XY square-lattice fragment of six spins with a mode that stretches two bonds

With Pauli matrices X, Y, Z, and no cut-off on the quanta, whose energy is the unit,
H = h + a†a + gV(a + a†), g = 0.3,
h = −0.5(X₁X₂ + Y₁Y₂ + X₂X₃ + Y₂Y₃ + X₂X₆ + Y₂Y₆ + X₃X₄ + Y₃Y₄ + X₄X₅ + Y₄Y₅ + X₄X₆ + Y₄Y₆),
V = X₂X₆ + Y₂Y₆ + X₃X₄ + Y₃Y₄.
Enclose the lowest energy E.

Bounds are rounded outwards (lower ones down, upper ones up). Gaps come from the printed numbers.

h has the lowest level −3.811. With |A|² = A†A, dropping |a + gV|² leaves h − 0.09V² ≥ −4.684, where
V² = 4 − 2(Z₂Z₆ + Z₃Z₄) + 2(X₂X₃X₄X₆ + X₂Y₃Y₄X₆ + Y₂X₃X₄Y₆ + Y₂Y₃Y₄Y₆).
The bound ignores the commutators
C = [h, V] = −i(X₁Z₂Y₆ − Y₁Z₂X₆ + X₂Z₃Y₄ − Y₂Z₃X₄ + Z₂X₃Y₆ − Z₂Y₃X₆ − X₂Y₄Z₆ + Y₂X₄Z₆ − X₃Z₄Y₅ + Y₃Z₄X₅ − X₃Z₄Y₆ + Y₃Z₄X₆),
D = [V, C] = 2(X₁X₂ + Y₁Y₂ + X₄X₅ + Y₄Y₅) + 4(X₂X₃ + Y₂Y₃ + X₄X₆ + Y₄Y₆) − 4(X₂X₃Z₄Z₆ + Y₂Y₃Z₄Z₆ + Z₂Z₃X₄X₆ + Z₂Z₃Y₄Y₆),
C†C = 12 + 2(X₁X₃ + Y₁Y₃ − Z₁Z₆ − Z₃Z₅ + X₅X₆ + Y₅Y₆) − 8(Z₂Z₄ + Z₃Z₆) − 2(X₁Z₂X₃Z₄ + Y₁Z₂Y₃Z₄ − X₁X₂X₄X₆ − X₁Y₂Y₄X₆ − Y₁X₂X₄Y₆ − Y₁Y₂Y₄Y₆ − X₂X₃X₄X₅ − X₂Y₃X₄Y₅ − Y₂X₃Y₄X₅ − Y₂Y₃Y₄Y₅ + Z₂Z₄X₅X₆ + Z₂Z₄Y₅Y₆) + 8(X₂X₃X₄X₆ + X₂Y₃X₄Y₆ + Y₂X₃Y₄X₆ + Y₂Y₃Y₄Y₆ + Z₂Z₃Z₄Z₆) − 2(X₁Z₂X₃Z₄Y₅Y₆ − X₁Z₂Y₃Z₄X₅Y₆ − Y₁Z₂X₃Z₄Y₅X₆ + Y₁Z₂Y₃Z₄X₅X₆).

Eigenstates have ⟨[H, Va]⟩ = ⟨(C − V)a − gV²⟩ = 0. Adding cg times this and its adjoint turns the square into |a + g(1 − c)V − gcC|², and leaves h − g²[(1 + c²)V² − c(1 − c)D + c²C†C]. Its lowest level, a lower bound on E for any c, is at least −4.619 at c = 0.05, −4.585 at 0.1, −4.582 at 0.15, −4.611 at 0.2 and −4.671 at 0.25 (near the best of eleven values tried, 10 ms in all). For c = 0.15 the operator is
h − 0.092025V² + 0.011475D − 0.002025C†C = −0.3924 − 0.47705(X₁X₂ + Y₁Y₂ + X₄X₅ + Y₄Y₅) − 0.00405(X₁X₃ + Y₁Y₃ − Z₁Z₆ − Z₃Z₅ + X₅X₆ + Y₅Y₆) − 0.4541(X₂X₃ + Y₂Y₃ + X₄X₆ + Y₄Y₆) + 0.0162(Z₂Z₄ + Z₃Z₆) − 0.5(X₂X₆ + Y₂Y₆ + X₃X₄ + Y₃Y₄) + 0.18405(Z₂Z₆ + Z₃Z₄) + 0.00405(X₁Z₂X₃Z₄ + Y₁Z₂Y₃Z₄ − X₁X₂X₄X₆ − X₁Y₂Y₄X₆ − Y₁X₂X₄Y₆ − Y₁Y₂Y₄Y₆ − X₂X₃X₄X₅ − X₂Y₃X₄Y₅ − Y₂X₃Y₄X₅ − Y₂Y₃Y₄Y₅ + Z₂Z₄X₅X₆ + Z₂Z₄Y₅Y₆) − 0.20025(X₂X₃X₄X₆ + Y₂Y₃Y₄Y₆) − 0.0459(X₂X₃Z₄Z₆ + Y₂Y₃Z₄Z₆ + Z₂Z₃X₄X₆ + Z₂Z₃Y₄Y₆) − 0.0162(X₂Y₃X₄Y₆ + Y₂X₃Y₄X₆ + Z₂Z₃Z₄Z₆) − 0.18405(X₂Y₃Y₄X₆ + Y₂X₃X₄Y₆) + 0.00405(X₁Z₂X₃Z₄Y₅Y₆ − X₁Z₂Y₃Z₄X₅Y₆ − Y₁Z₂X₃Z₄Y₅X₆ + Y₁Z₂Y₃Z₄X₅X₆).

The adiabatic bound works with the coordinate q = (a + a†)/2 instead. The zero-point energy of an oscillator of frequency κ gives a†a ≥ (1 − κ²)q² − (1 − κ)/2, and what is left can be minimized at each q. The lowest level of h + 0.6qV is concave in q, so it lies above its chords, and its slope is at most 2.4 in size. At q = −1.4, −1.2, …, 1.4 it is at least −6.271, −5.875, −5.492, −5.121, −4.767, −4.429, −4.11, −3.811, −3.534, −3.28, −3.053, −2.858, −2.984, −3.202, −3.447. With κ = 0.25 the worst piece is −3.577 + 1.915q + 0.9375q² − 0.375, at q ≈ −1.021, so E ≥ −4.930. A finer and wider grid gives −4.929 at κ = 0.25, and a coherent state at q = −0.95 gives E ≤ −4.494.

Ritz gives −4.245 with 1 quantum, −4.423 with 2, −4.521 with 4 and −4.531792 with 8. From below, E ≥ x if every 64×64 pivot Fₙ = h + n − x − (n + 1)g²VFₙ₊₁⁻¹V is positive, where a completed square shows Fₙ ≥ n/2 for large n. With that and Ritz at 19 quanta, E is in [−4.5318050, −4.5318049] (70 ms). Relative to the shift from h's level (≈ 0.721) the gaps are 21% (square), 7.0% (commutator) and 55% (adiabatic).

uncertified means | h | V² | D | C†C
lowest level at c = 0 | −3.70 | 10.98 | 18.13 | 35.54
at c = 0.15 | −3.65 | 11.31 | 16.34 | 36.37
Ritz state, with ⟨a†a⟩ ≈ 0.85 | −3.62 | 11.33 | 15.90 | 36.90

As g varies, with the lower bounds on the left:
g | square | commutator (c) | adiabatic (κ) | E | coherent state
0.075 | −3.859 | −3.851 (0.15) | −4.006 (0.82) | [−3.847, −3.846] | −3.843
0.15 | −4.007 | −3.976 (0.15) | −4.237 (0.6) | [−3.963, −3.962] | −3.949
0.225 | −4.274 | −4.207 (0.15) | −4.530 (0.4) | [−4.178, −4.177] | −4.151
0.3 | −4.684 | −4.582 (0.15) | −4.929 (0.25) | [−4.532, −4.531] | −4.494
0.45 | −6.062 | −5.919 (0.1) | −6.303 (0.1) | [−5.855, −5.854] | −5.822
0.6 | −8.289 | −8.171 (0.05) | −8.591 (0.05) | [−8.116, −8.115] | −8.101